A correlation in the repulsive lattice gas on the simple cubic lattice

The infinite simple cubic lattice has a site at each integer (x,y,z). Bonds join sites that differ by (1,0,0), (0,1,0) or (0,0,1). Each site holds n = 0 or 1 particles. The Boltzmann weight has a factor (3/5)^(nᵢnⱼ) for each bond and (1/2)^nᵢ for each site. Bound ⟨nᵢnⱼ⟩ on sites (0,0,0) and (1,0,0), averaged over the lattice's symmetries, in any periodic Gibbs state.

Bounds are rounded outwards (lower ones down, upper ones up), and the gaps between them come from the printed numbers.

Averaging over lattice symmetries keeps a state Gibbs. In a Gibbs state any finite set of free sites has Boltzmann probabilities given its boundary (the Dobrushin–Lanford–Ruelle equations), but the boundary's distribution is unknown. So any quantity's average lies between its least and greatest conditional mean, and terms that average to zero by symmetry may be added to it first. The tables give these conditional means, with one boundary state for each distinct row of means, and in each ⟨X⟩ is the wanted average.

Let site 0 = (0,0,0) be free, with the boundary 1 = (1,0,0), 2 = (−1,0,0), 3 = (0,1,0), 4 = (0,−1,0), 5 = (0,0,1), 6 = (0,0,−1). Take X = (n₀n₁ + n₀n₂ + n₀n₃ + n₀n₄ + n₀n₅ + n₀n₆)/6, Y = n₀ and V = (n₁ + n₂ + n₃ + n₄ + n₅ + n₆)/6. By symmetry ⟨Y⟩ = ⟨V⟩.
boundary | odds 0:1 | X | Y | V | X + (1/57)(Y − V) | X + (1/19)(Y − V)
000000 | 2:1 | 0 | 1/3 | 0 | 0.006 | 0.018
000001 | 10:3 | 1/26 | 3/13 | 1/6 | 0.040 | 31/741
000011 | 50:9 | 3/59 | 9/59 | 1/3 | 0.048 | 0.041
000111 | 250:27 | 27/554 | 27/277 | 1/2 | 0.042 | 0.028
001111 | 1250:81 | 54/1331 | 81/1331 | 2/3 | 0.030 | 0.009
011111 | 6250:243 | 0.031 | 0.037 | 5/6 | 0.017 | −0.011
111111 | 31250:729 | 0.022796 | 0.022796 | 1 | 0.00565 | −0.029
X + (1/57)(Y − V) is least at 111111, so ⟨X⟩ ≥ 0.0056. X + (1/19)(Y − V) is greatest at 000001, so ⟨X⟩ ≤ 31/741.

Using every such identity gives a linear program for the boundary states' probabilities. Each row below adds one set of free sites, which replaces any that it contains. Gaps are relative to |⟨nᵢnⱼ⟩|, which is 0.0338 at the last row's midpoint.
region added | unknowns | ⟨nᵢnⱼ⟩ ≥ | ⟨nᵢnⱼ⟩ ≤ | gap | time
each single site | 10 | 0.005 | 0.042 | 109% | 0.03 s
(0,0,0), (0,0,1) | 123 | 0.0301 | 0.0364 | 19% | 0.09 s
(0,0,0), (0,0,1), (0,0,2) | 1,422 | 0.0317 | 0.0358 | 12% | 2 s

In row 2, the range is [0.0008, 0.0698] from one region and its own symmetries alone, [0.0286, 0.0534] with identities between single sites and [0.0294, 0.0364] with those between pairs. The largest shifts, in total variation, that each neighbour alone can cause in a site's distribution sum to as much as 6×4/39 ≈ 0.615, so Dobrushin's criterion proves the Gibbs state unique. With the weight (3/5)^(nᵢnⱼ) changed to w^(nᵢnⱼ), row 2 gives [0.0056, 0.0124] at w = 1/4, [0.0129, 0.0207] at w = 2/5, [0.0506, 0.0543] at w = 3/4 and [0.0662, 0.0682] at w = 5/6.